Casimir bounds for Cr₁₆ as a 16-site fragment of the simple cubic lattice

All 16 sites are Cr³⁺ (s = 3/2). H = Σ J Sᵢ·Sⱼ over 27 bonds (model values, cm⁻¹):
J = 20 on 1–4, 2–11, 3–4, 6–15, 13–14, 13–16
J = 10 on 4–13, 5–8, 7–8, 9–10, 9–12
J = 4 on 1–2, 1–10, 2–5, 3–6, 3–12, 4–5, 4–7, 5–14, 6–7, 7–16, 10–11, 10–13, 11–14, 12–13, 12–15, 15–16
Bound E₀, the lowest of its 4.3×10⁹ energies, by splitting H into solvable pieces.

Bounds, including those in the coupled state's steps, are rounded outwards (lower ones down, upper ones up). Gaps, the slack and its shares come from the printed numbers.

If H is a sum of pieces, E₀ is at least the sum of their lowest eigenvalues. S(A) sums the spins on the sites A, so S(A)² = Σ s(s+1) + 2Σ Sᵢ·Sⱼ. Two such spins of sizes a and b, coupled to c (written a ⊗ b → c), have S(A)·S(B) = [c(c+1) − a(a+1) − b(b+1)]/2. Images are under the 4 symmetries generated by (1 3)(2 6)(5 7)(10 12)(11 15)(14 16) and (1 14)(2 11)(3 16)(4 13)(5 10)(6 15)(7 12)(8 9).

Minimizing each bond, E₀ ≥ −16×4×(3/2)×(3/2 + 1) − 6×20×(3/2)×(3/2 + 1) − 5×10×(3/2)×(3/2 + 1) = −877.5. That would need S₄·S(1,3,5,7,13) = −5×3.75 = −18.75, below its minimum −12.75.

A star is a site with some of its neighbours. A linear program shares the couplings among stars:
  4 S₅·S(2,4,8,14) ≥ −4×(3/2)×(6 + 1) = −42; likewise S₇·S(4,6,8,16), S₁₀·S(1,9,11,13) and S₁₂·S(3,9,13,15)
  5 S₄·S(1,3,13) ≥ −5×(3/2)×(9/2 + 1) = −41.25; likewise S₁₃·S(4,14,16)
  4 S₂·S(1,11) ≥ −4×(3/2)×(3 + 1) = −24; likewise S₆·S(3,15), S₁₁·S(2,14) and S₁₅·S(6,16)
  15 S₄·S(1,3) ≥ −15×(3/2)×(3 + 1) = −90; likewise S₁₃·S(14,16)
  6 S₈·S(5,7) ≥ −6×(3/2)×(3 + 1) = −36; likewise S₉·S(10,12)
  12 S₂·S₁₁ ≥ −12×(3/2)×(3/2 + 1) = −45; likewise S₆·S₁₅
Pairs in several pieces get their full J: 15 + 5 = 20 on 1–4; 12 + 2×4 = 20 on 2–11; 2×5 = 10 on 4–13; 6 + 4 = 10 on 5–8 (and pairs equivalent by symmetry). So E₀ ≥ −4×42 − 2×41.25 − 4×24 − 2×90 − 2×36 − 2×45 = −688.5. Bicliques such as S(1,5)·S(2,4) gain nothing.

Any state's mean energy bounds E₀ from above. A collinear state with 2, 4, 6, 8, 10, 12, 14, 16 down satisfies every bond and gives −6×45 − 5×22.5 − 16×9 = −526.5. In a coupled state Sᵢ acts as gᵢS(A) (projection theorem), with g = 1 at first. Joining A to B adds the energy K times the product S(A)·S(B), where K = Σ J gᵢgⱼ over the bonds between them:
  Align S(1,3) to 3: g = 1/2.
  Align S(5,7) to 3: g = 1/2.
  Align S(10,12) to 3: g = 1/2.
  Align S(14,16) to 3: g = 1/2.
  S(5,7) with S₈, 3 ⊗ 3/2 → 3/2: product (3.75 − 12 − 3.75)/2 = −6, K = 2×10×(1/2) = 10, energy −60; g scales by (12 − 6)/3.75 = 8/5 and −3/5.
  S(1,3) with S(5,7,8), 3 ⊗ 3/2 → 9/2: product (24.75 − 12 − 3.75)/2 = 4.5, K = 0, energy 0; g scales by (12 + 4.5)/24.75 = 2/3 and 1/3.
  S(1,3,5,7,8) with S₄, 9/2 ⊗ 3/2 → 3: product (12 − 24.75 − 3.75)/2 = −8.25, K = 2×20×(1/3) + 2×4×(4/15) = 232/15, energy −127.6; g scales by (24.75 − 8.25)/12 = 11/8 and −3/8.
  S₉ with S(10,12), 3/2 ⊗ 3 → 3/2: product (3.75 − 3.75 − 12)/2 = −6, K = 2×10×(1/2) = 10, energy −60; g scales by (3.75 − 6)/3.75 = −3/5 and 8/5.
  S(1,3,4,5,7,8) with S₁₅, 3 ⊗ 3/2 → 9/2: product (24.75 − 12 − 3.75)/2 = 4.5, K = 0, energy 0; g scales by (12 + 4.5)/24.75 = 2/3 and 1/3.
  S(1,3,4,5,7,8,15) with S₆, 9/2 ⊗ 3/2 → 3: product (12 − 24.75 − 3.75)/2 = −8.25, K = 4×(11/36) + 4×(11/45) + 20×(1/3) = 133/15, energy −73.15; g scales by (24.75 − 8.25)/12 = 11/8 and −3/8.
  S(9,10,12) with S(14,16), 3/2 ⊗ 3 → 9/2: product (24.75 − 3.75 − 12)/2 = 4.5, K = 0, energy 0; g scales by (3.75 + 4.5)/24.75 = 1/3 and 2/3.
  S(1,3…8,15) with S₁₁, 3 ⊗ 3/2 → 9/2: product (24.75 − 12 − 3.75)/2 = 4.5, K = 0, energy 0; g scales by (12 + 4.5)/24.75 = 2/3 and 1/3.
  S(9,10,12,14,16) with S₁₃, 9/2 ⊗ 3/2 → 3: product (12 − 24.75 − 3.75)/2 = −8.25, K = 2×4×(4/15) + 2×20×(1/3) = 232/15, energy −127.6; g scales by (24.75 − 8.25)/12 = 11/8 and −3/8.
  S(1,3…8,11,15) with S₂, 9/2 ⊗ 3/2 → 3: product (12 − 24.75 − 3.75)/2 = −8.25, K = 4×(121/432) + 4×(121/540) + 20×(1/3) = 521/60, energy −71.6375; g scales by (24.75 − 8.25)/12 = 11/8 and −3/8.
  S(1…8,11,15) with S(9,10,12,13,14,16), 3 ⊗ 3 → 0: product (0 − 12 − 12)/2 = −12, K > 6.3400, energy < −76.08.
So E₀ ≤ −2×60 − 2×127.6 − 73.15 − 71.6375 − 76.08 < −596.06, with S = 0.

method | certified E₀ | relative gap to −633.25
27 bonds | ≥ −877.50 | 39%
+ 130 stars | ≥ −688.50 | 8.7%
+ 14 bicliques | ≥ −688.50 | 8.7%
+ mixtures of S(A)², S(B)², S(A)·S(B) on pairs, ≤ 6 connected sites, stars or bicliques (0.6 s) | ≥ −688.50 | 8.7%
SDP, ⟨O†O⟩ ≥ 0 for O linear in the spins (37 moments, <0.1 s) | ≥ −877.51 | 39%
SDP, O quadratic (1931 moments, 7 s) | ≥ −635.48 | 0.35%
collinear | ≤ −526.50 | 17%
coupled | ≤ −596.06 | 5.9%
matrix-product state (80 multiplets kept, S = 0, 3 s) | ≤ −633.25 | 0

Uncertified ⟨Sᵢ·Sⱼ⟩, averaged over images, in the matrix-product state (coupled state in brackets): −2.06 (−2.42) on 1–2, −2.85 (−2.75) on 1–4, −2.40 (−1.69) on 1–10, −2.06 (−1.93) on 2–5, −3.30 (−2.75) on 2–11, −2.01 (−2.20) on 4–5, −2.07 (−1.42) on 4–13, −2.90 (−3.00) on 5–8. The last split's slack, −633.25 + 688.5 = 55.25, divides among its pieces by how far their means in that state (from unrounded correlations) exceed their minima:
piece | mean | minimum | share with images
4 S₅·S(2,4,8,14) | −37.5 | −42 | 33%
12 S₂·S₁₁ | −39.6 | −45 | 20%
4 S₂·S(1,11) | −21.47 | −24 | 18%
15 S₄·S(1,3) | −85.4 | −90 | 17%
5 S₄·S(1,3,13) | −38.8 | −41.25 | 9%
6 S₈·S(5,7) | −34.8 | −36 | 4%
Rounding makes the shares total 101%.